A particle in a convex octagon

The vertices are A(0, 0), B(1, 0), C(6, 1), D(8, 2), E(7, 4), F(5, 5), G(2, 5) and H(0, 1). Bound the lowest eigenvalue λ of the continuum −∇² with hard walls.

Bounds are rounded outwards (lower ones down, upper ones up), and mean energies are rounded up. Gaps and errors come from the printed bounds.

Each side has a linear function d that vanishes on it, and a point's distance from it is d/|∇d|.

side | function | length | value at (4, 3) | length/distance
AB | d₁ = y | 1 | 3 | 1/3
BC | d₂ = 5y + 1 − x | √26 | 12 | 13/6
CD | d₃ = 2y + 4 − x | √5 | 6 | 5/6
DE | d₄ = 18 − 2x − y | √5 | 7 | 5/7
EF | d₅ = 15 − x − 2y | √5 | 5 | 1
FG | d₆ = 5 − y | 3 | 2 | 3/2
GH | d₇ = 2x + 1 − y | 2√5 | 6 | 5/3
HA | d₈ = x | 1 | 4 | 1/4

The area is S = 27.5, the perimeter P = 21.279, and the last column adds up to Q = 8.4643. As 2d₂ + 9d₆ + d₇ = 48, the inradius is R ≤ 48/(2√26 + 9 + √5) ≤ 2.240. With j = 2.4048255… the first zero of J₀, the classical inequalities for convex regions give:

name | inequality | bound
Hersch | λ ≥ (π/2R)² | 0.4917
Makai | λ ≥ (πP/4S)² | 0.3693
Faber–Krahn | λ ≥ πj²/S | 0.6606
Pólya–Szegő | λ ≤ j²Q/2S | 0.8901
Pólya | λ ≤ (πP/2S)² | 1.478

Next, |∇ψ|² = (∂yψ)² + (∂xψ)². The longest chords in these directions are (24/5)×(0, 1) (between G and (2, 1/5)) and (15/2)×(1, 0) (between D and (1/2, 2)). On a chord t×v, the squared derivative along v costs at least π²/t², so λ ≥ π²(25/576 + 4/225) ≥ 0.6038.

Barta's bound is the infimum of −∇²φ/φ for a positive φ. With φ = d₁^0.7 d₂^0.3 d₃^0.6 d₄^0.7 d₅^0.3 d₆^0.7 d₇^0.6 d₈^0.4 that ratio is

0.21/d₁² + 5.46/d₂² + 1.2/d₃² + 1.05/d₄² + 1.05/d₅² + 0.21/d₆² + 1.2/d₇² + 0.24/d₈² − 2.1/(d₁d₂) − 1.68/(d₁d₃) + 0.98/(d₁d₄) + 0.84/(d₁d₅) + 0.98/(d₁d₆) + 0.84/(d₁d₇) − 3.96/(d₂d₃) + 1.26/(d₂d₄) + 1.62/(d₂d₅) + 2.1/(d₂d₆) + 2.52/(d₂d₇) + 0.24/(d₂d₈) + 1.08/(d₃d₅) + 1.68/(d₃d₆) + 2.88/(d₃d₇) + 0.48/(d₃d₈) − 1.68/(d₄d₅) − 0.98/(d₄d₆) + 2.52/(d₄d₇) + 1.12/(d₄d₈) − 0.84/(d₅d₆) + 0.24/(d₅d₈) − 0.84/(d₆d₇) − 0.96/(d₇d₈).

Exact Bernstein coefficients on 25 triangles show it to be at least 0.6. At (4.1, 1.2), where d = (1.2, 2.9, 2.3, 8.6, 8.5, 3.8, 8, 4.1), it is 0.6020. This bound is below Faber–Krahn's.

Crouzeix–Raviart elements prove λ₂ ≥ 1.53, so Temple's bound is mean − variance/(1.53 − mean). The trial states are d₁d₂d₃d₄d₅d₆d₇d₈ times a polynomial. The mean energy and variance below belong to the polynomial that is best for Temple, and Rayleigh's upper bound has its own.

degree | terms | mean | variance | Temple | Rayleigh | gap/Rayleigh | time
0 | 1 | 0.8972 | 0.614 | no bound | 0.8972 | – | 7 ms
1 | 3 | 0.9306 | 0.575 | no bound | 0.8911 | – | 9 ms
2 | 6 | 0.9035 | 0.4731 | 0.1483 | 0.8290 | 82% | 9 ms
4 | 15 | 0.9096 | 0.33651 | 0.3671 | 0.8060 | 54% | 10 ms
6 | 28 | 0.9062 | 0.2509 | 0.5039 | 0.7990 | 37% | 30 ms
8 | 45 | 0.9109 | 0.1876 | 0.6078 | 0.7967 | 24% | 40 ms

Lehmann–Goerisch with 1081 quintic finite-element functions gives 0.7948349 ≤ λ ≤ 0.7948353. Measured from the latter, Temple's error at degree 8 is about 100 times Rayleigh's. At B, with 168.7°, ψ grows as r^1.07, but these polynomials as r².